Weighted clusters for the spin-1/2 ring-exchange model on a 4/13-depleted square lattice, J = (1, 1, 1), K = 1

Spins 1/2 sit on an infinite square lattice with 4/13 of its sites removed. Its 2D cell has nine sites (A, B1 to B4, C1 to C4), and C1(−1,0) is C1 shifted by (−1,0) cells. Each cell's twelve bonds form three symmetry classes:
class 1, J₁ = 1: B1–C4, B2–C1, B3–C3, B4–C2 (making dimers)
class 2, J₂ = 1: A–C1(−1,0), A–C2, A–C3(0,−1), A–C4(−1,−1) (making four-arm stars)
class 3, J₃ = 1: B1–B2, B1–B3, B2–B4, B3–B4 (making squares)
H = Σ J Sᵢ·Sⱼ + K Σ R counts each bond once, with K = 1 and ħ = 1. Each cell has a term R on the ring B1–B2–B4–B3. It is the cyclic permutation of the four spins plus its inverse. Bound the ground-state energy per site, e.

Bounds are rounded outwards (lower ones down, upper ones up). Unless stated otherwise, gaps and percentages come from the printed numbers.

Let c₁, c₂, c₃ be the means of ⟨S·S⟩ over each class and r that of ⟨R⟩ over the rings. Then e = (4/9)c₁ + (4/9)c₂ + (4/9)c₃ + (1/9)r. One bond has S·S = −3/4, 1/4 at total spin 0, 1, with levels −0.75, 0.25. R lies between −2 and 2. Term by term, e ≥ −(4/3) × 0.75 − (1/9) × 2 > −1.2223.

Any state bounds e from above. These repeat a unit along the given cell vectors, perhaps with commuting or disjoint gates on top, so that interval arithmetic can evaluate them on the infinite lattice.
optimized unit | repeated by | e ≤
18 unentangled spins | (1,1) (1,−1) | −0.3333
one 14-site and one 13-site cluster | (1,1) (1,−2) | −0.5633
one 14-site and one 13-site cluster joined by five 4-site and one 3-site gate | (1,0) (0,3) | −0.5845

For Anderson's cluster bound, spread one cell's total couplings, 4 for c₁, 4 for c₂, 4 for c₃ and 1 for r, over the matching terms in a cluster, to make an operator W. Averaged over its symmetry copies, ⟨W⟩ = 9e in the ground state, so e ≥ λ/9 for its lowest eigenvalue λ. The weights can be tuned, and other terms added with weights that cancel over equivalent places, since neither changes that average. These are four of 34 clusters tried with tuned weights, each the best trade-off of bound and simplicity in its size range, except III, picked as a weaker contrast:
I, C1 with its two neighbours and five further sites: C1, A(1,0), B2, B1, C2(1,0), C4(0,−1), B4, B3
II, C1 with its two neighbours and seven further sites: C1, A(1,0), B2, B1, C2(1,0), C4(0,−1), B4, C3(1,−1), B3, C4
III, a class-3 square with its four neighbours and four further sites: B1, B2, B4, B3, C1, C2, C3, C4, A, A(1,0), A(0,1), A(1,1)
IV, a class-1 bond with its three neighbours and eight further sites: B1, C4, B3, A(1,1), B2, B4, C1, C1(0,1), C3(1,0), C3, C2(1,1), A(1,0), B2(0,1)

The table has certified lower bounds on e, with the number of free weights in brackets. The gap is from a row's best bound to the best trial state's energy, relative to 0.6123, that state's depth below the infinite-temperature energy 1/36.
cluster | sites | bonds by class | equal weights | tuned weights | added pair terms | added four-site terms | gap | seconds
I | 8 | 1+3+4 | −0.7206 | −0.6628 (5) | −0.6598 (7) | −0.6598 (8) | 12% | 0.1
II | 10 | 2+4+4 | −0.6877 | −0.6409 (7) | −0.6288 (15) | not run | 7.2% | 0.2
III | 12 | 4+4+4 | −0.7020 | none free | none free | none free | 19% | 0.1
IV | 13 | 4+5+4 | −0.6822 | −0.6261 (10) | −0.6165 (33) | not run | 5.2% | 6
On IV, tuned weights close 57% of the gap from −0.6822 and added pair terms 9.8%. The 10 sites of II beat the 12 of III by 0.0732.

Number the sites of IV from 1 to 13. Each row's terms share its weight evenly.
for | terms | equal weight | mean in a ground state of that W | tuned weight
c₁ | 1–2 | 1 | −0.437 | 1.9
c₁ | 3–10 | 1 | −0.457 | 1
c₁ | 5–7 | 1 | −0.165 | 1.1
c₁ | 8–13 | 1 | −0.707 | 0
c₂ | 2–4 | 0.8 | −0.259 | 1.5
c₂ | 4–8 | 0.8 | −0.184 | 0.8
c₂ | 4–9 | 0.8 | −0.442 | 0.8
c₂ | 4–11 | 0.8 | −0.442 | 0.8
c₂ | 7–12 | 0.8 | −0.704 | 0.1
c₃ | 1–3 | 1 | −0.118 | 1.4
c₃ | 1–5 | 1 | −0.224 | 1.4
c₃ | 3–6 | 1 | −0.249 | 0.6
c₃ | 5–6 | 1 | −0.405 | 0.6
r | 1–5–6–3 | 1 | −1.752 | 1
Equal weights let c₁ be −0.707 on 8–13 but −0.165 on the equivalent 5–7. Tuning gives these two terms the weights 0 and 1.1, and both means become −0.414 in a mixture of the tuned W's lowest states. For total Sᶻ = 1/2, 3/2, 5/2, 7/2, 9/2, W's lowest levels are −5.6358, −5.6358, −5.5499, −5.1197, −4.3807, and no other sector goes below the least of them. With these rounded weights, interval Cholesky factorization proves W ≥ −5.6358, so e ≥ −0.6262. The table's −0.6261 comes from a separate certificate, with the weights tuned to seven decimals.

That optimum still tells apart operators that the lattice makes equivalent. Added terms equalize the sets (a), (b) and (c) in turn, each the best of up to four tried, using four of the 23 further free weights.
set | added terms | mean just before its turn | weight
(a) | S·S on 1–8 | −0.126 | 0.15
(a) | S·S on 11–13 | −0.386 | −0.15
(b) | S·S on 2–6 | −0.247 | −0.41
(b) | S·S on 3–7 | −0.170 | 0.2
(b) | S·S on 5–10 | −0.170 | 0.21
(c) | S·S on 1–11 | −0.135 | 0.12
(c) | S·S on 9–13 | −0.313 | −0.12
The 14 earlier weights are now 1.72, 0.91, 1.15, 0.22, 1.2, 1.04, 0.82, 0.83, 0.11, 1.36, 1.44, 0.57, 0.63, 1. With this rounding, W ≥ −5.5920, so e ≥ −0.6214, a gain of 0.0048. With unrounded weights, the three steps bring 41.3%, 38.2% and 20.5% of the gain. The table's −0.6165 comes from a separate certificate, with all 33 free weights tuned to seven decimals.

The best lower bound is the table's entry for IV with added pair terms, whose certificate isn't printed. So −0.6165 ≤ e ≤ −0.5845, which is 0.2512 to 0.2832 below the unentangled state's −0.3333. Diagonalizing 18 sites with periods (1,1) (1,−1) gives an uncertified −0.6107.
uncertified mean | optimum of cluster IV | best trial state | difference × coefficient in e
c₁ | −0.3865 | −0.2574 | 0.0574
c₂ | −0.3536 | −0.3524 | 0.0005
c₃ | −0.2466 | −0.2503 | −0.0016
r | −1.6014 | −1.8206 | −0.0244
The last column adds up to 0.0319, which differs from cluster IV's gap of 0.0320 owing to rounding.

Retuning cluster IV, without added terms, at other values of K gives these bounds, beside its uncertified means:
K | e ≥ | c₁ | c₂ | c₃ | r
0.25 | −0.5286 | −0.52 | −0.35 | −0.28 | −0.50
0.5 | −0.5510 | −0.50 | −0.35 | −0.26 | −1.06
0.75 | −0.5852 | −0.45 | −0.36 | −0.25 | −1.37
1.25 | −0.6713 | −0.38 | −0.36 | −0.24 | −1.68
1.5 | −0.7192 | −0.35 | −0.36 | −0.25 | −1.77
2 | −0.8232 | −0.28 | −0.37 | −0.25 | −1.92
Used as a trial state at another K, the original ground state has energy e + ((1/9)r)(K − 1), which can't be below that row's bound. Since e ≤ −0.5845, K = 0.25 gives r ≤ (−0.5286 + 0.5845)/(−1/12) ≤ −0.670.